Anticommutation bounds for the Γ model on a Möbius ladder with 4 rungs

With Pauli matrices X, Y, Z on 8 sites, H is the sum of
YᵢZⱼ + ZᵢYⱼ on i–j = 1–2, 3–7, 4–8, 5–6
XᵢZⱼ + ZᵢXⱼ on i–j = 1–5, 2–6, 3–4, 7–8
XᵢYⱼ + YᵢXⱼ on i–j = 1–8, 2–3, 4–5, 6–7
Bound its lowest eigenvalue E₀.

Bounds, including those on the stars' eigenvalues, are rounded outwards (lower ones down, upper ones up). Percentages come from the printed bounds.

The 24 terms alone give E₀ ≥ −24×1 = −24. If strings P anticommute in pairs, (Σ cP)² = Σ c². Split H into such groups, and add up their minima:
  Y₁Z₂ + Z₁X₅ + X₁Y₈ ≥ −√3
  Z₁Y₂ + Z₂X₆ + X₂Y₃ ≥ −√3
  Y₃Z₇ + Z₃X₄ + Y₂X₃ ≥ −√3
  Z₃Y₇ + Z₇X₈ + Y₆X₇ ≥ −√3
  Y₄Z₈ + X₃Z₄ + X₄Y₅ ≥ −√3
  Z₄Y₈ + X₇Z₈ + Y₁X₈ ≥ −√3
  Y₅Z₆ + X₁Z₅ + Y₄X₅ ≥ −√3
  Z₅Y₆ + X₂Z₆ + X₆Y₇ ≥ −√3
So E₀ ≥ −8×√3 ≥ −13.857.

Or split H into stars, each with half of each of one site's bonds. Their lowest eigenvalues are at least −1.708 for {1…8}, so E₀ ≥ −13.664.

From above, take a stabilizer state with Y₁Z₂ = Z₁Y₂ = Y₅Z₆ = Z₅Y₆ = X₃Z₄ = Z₃X₄ = X₇Z₈ = Z₇X₈ = −1. The other 16 terms average 0, as each anticommutes with one of these (Y₃Z₇ with X₃Z₄, Z₃Y₇ with X₃Z₄, Y₄Z₈ with X₃Z₄, Z₄Y₈ with Z₃X₄, X₁Z₅ with Y₁Z₂, Z₁X₅ with Y₁Z₂, X₂Z₆ with Y₁Z₂, Z₂X₆ with Z₁Y₂, …). So E₀ ≤ −8×1 = −8.

Diagonalization certifies −11.32466 ≤ E₀ ≤ −11.32465. Relative to that upper bound, the groups are 22% off, the stars 21% and the stabilizer state 29%. A moment bound minimizes ⟨H⟩ requiring only ⟨O†O⟩ ≥ 0, for O in the span of 1 and:
  the 24 single Paulis (72 moments after symmetry): E₀ ≥ −22.612, 99.7% off
  the 24 terms, knowing only which anticommute (Lovász): E₀ ≥ −13.857, 22% off
  the terms, with their true products (66 moments): E₀ ≥ −13.857, 22% off
  + all strings on a site or bond (873 moments, 1 s): E₀ ≥ −12.099, 6.8% off
  + products of touching terms (1413 moments, 6 s): E₀ ≥ −11.550, 2.0% off
  + products of any two terms (2887 moments, 41 s): E₀ ≥ −11.345, 0.18% off

Uncertified means of each type of term:
term | Lovász | last relaxation | a ground state
YZ | −0.577 | −0.536 | −0.537
ZY | −0.577 | −0.536 | −0.537
XZ | −0.577 | −0.536 | −0.537
ZX | −0.577 | −0.536 | −0.537
XY | −0.577 | −0.328 | −0.323
YX | −0.577 | −0.365 | −0.359